Temple's bound with a proved gap for an octagonal antiprism in the Hubbard model

The 16 sites have one orbital each, and the 32 bonds are 1–2–…–16, 1–3, 1–15, 1–16, 2–4, 2–16, 3–5, 4–6, 5–7, 6–8, 7–9, 8–10, 9–11, 10–12, 11–13, 12–14, 13–15 and 14–16. The Hamiltonian is H = −Σ tᵢⱼhᵢⱼ + U Σ nᵢ↑nᵢ↓, where hᵢⱼ = Σσ (c†ᵢσ cⱼσ + h.c.) hops along a bond. The hopping tᵢⱼ is −2 on 1–3, 1–15, 2–4, 2–16, 3–5, 4–6, 5–7, 6–8, 7–9, 8–10, 9–11, 10–12, 11–13, 12–14, 13–15 and 14–16, and −1 on the other bonds, with U = 8.

With four electrons and total spin 0, this finite lattice model has 5,440 multiplets, with energies E₀ ≤ E₁ ≤ …. We bound E₀ from both sides, using only products of the Hamiltonian with vectors.

Bounds are rounded outwards: lower ones (including Temple's ρ) down, and upper ones (the mean energies) up, after a tiny safety margin that can shift even round values. Differences and percentages come from the printed numbers.

Temple's inequality says that a state with mean energy m and variance σ² gives E₀ ≥ m − σ²/(ρ − m), provided that m < ρ ≤ E₁. It follows from ⟨(H − E₀)(H − ρ)⟩ ≥ 0. A Ritz value for E₁ is an upper bound, so it can't serve as ρ. But the repulsion is positive, so no level Eⱼ falls as U grows, and at U = 0 all are known. The one-electron levels are −4 (twice), −3.5938 (twice), −2.0631 (twice), −1.4142 (twice), 0.9807 (twice), 1.4142 (twice), 2, 4.6762 (twice) and 6. Listing their occupations from the lowest up, the free singlets begin:

level | occupations | energy
E₀ | 22 | −16.0000
E₁–E₄ | 211, 2101, 121, … | −15.5938
E₅–E₁₄ | 202, 2011, 112, … | −15.1876
E₁₅–E₁₈ | 1021, 1012, 0121, … | −14.7814

The free E₁ gives ρ = −15.594, but at U = 8 the best trial state has m = −15.2946461, which is above it. So start from E₁₅ ≥ −14.782 and raise U in steps, with the start and the steps planned from the numerical low spectrum up to the final U. Eⱼ ≥ x means that at most j levels lie below x, so finding i of them in a window under x leaves at most j − i below the window, there and at all larger U. Residuals verify each value to 10⁻⁴ (0.1 s in all, without the planning).

U | known | eigenvalues found below that | conclusion
1.2 | E₁₅ ≥ −14.782 | −14.7941, −14.7979, −14.8023, −14.8626, −14.8626, −14.8654, −14.8654, −14.9378, −15.0061, −15.0061 | E₅ ≥ −15.007
2.5 | E₅ ≥ −15.007 | −15.0155, −15.0155, −15.0241, −15.0241 | E₁ ≥ −15.025

So ρ = −15.025 is valid at U = 8, whereas such a chain from E₅ is estimated to end near −15.20. The trial states are Lanczos vectors grown from the free ground singlet, which has Σ⟨nᵢ↑nᵢ↓⟩ = 16×0.01562 = 0.24992, and so m ≈ −16.0000 + 8×0.24992. The tridiagonal matrix begins with −14.00, 1.14, 1.66, 10.44, 2.91 on its diagonal and 3.74, 6.69, 12.64, 9.53 beside it. Lehmann's bound is Temple's for the vector of the same Krylov space that makes it highest. Widths are shares of the 1.30 that m gains in all.

Lanczos steps | m ≥ E₀ | σ² | ρ − m | Temple | width | Lehmann | width
0 | −13.999 | 14.0 | −1.026 | no bound | – | no bound | –
1 | −14.874 | 2.31 | −0.151 | no bound | – | no bound | –
2 | −15.036847 | 1.806 | 0.011847 | −167.5 | 11728% | −157.6 | 10966%
3 | −15.159 | 0.742 | 0.134 | −20.7 | 426% | −19.0 | 295%
4 | −15.220 | 0.501 | 0.195 | −17.79 | 198% | −16.55 | 102%
6 | −15.268 | 0.142 | 0.243 | −15.86 | 46% | −15.54 | 21%
8 | −15.2867 | 0.0496 | 0.2617 | −15.48 | 15% | −15.364 | 5.9%
10 | −15.293 | 0.0116 | 0.268 | −15.337 | 3.4% | −15.315 | 1.7%
12 | −15.29433 | 0.00175 | 0.26933 | −15.3009 | 0.51% | −15.2984 | 0.31%
15 | −15.294628 | 0.000211 | 0.269628 | −15.29542 | 0.061% | −15.29509 | 0.036%
20 | −15.2946461 | 0.0000016 | 0.2696461 | −15.294653 | 0.00053% | −15.294649 | 0.00022%

Taking E₀ ≈ −15.2946461, after eight steps the upper bound is off by 0.0079 and Temple's by 0.19. The inequality allows the admixed states to sit at ρ, 0.270 above E₀, while their typical excitation energy σ²/(m − E₀) is 0.0496/0.0079 ≈ 6.3. The numerical E₁ ≈ −14.627 in place of ρ would narrow Temple's last bracket by a factor of 2.48. Temple's last bound is −15.294653, and Lehmann's best gives −15.294649 ≤ E₀ ≤ −15.2946461. This singlet is nondegenerate, with the next at least 0.2696461 higher.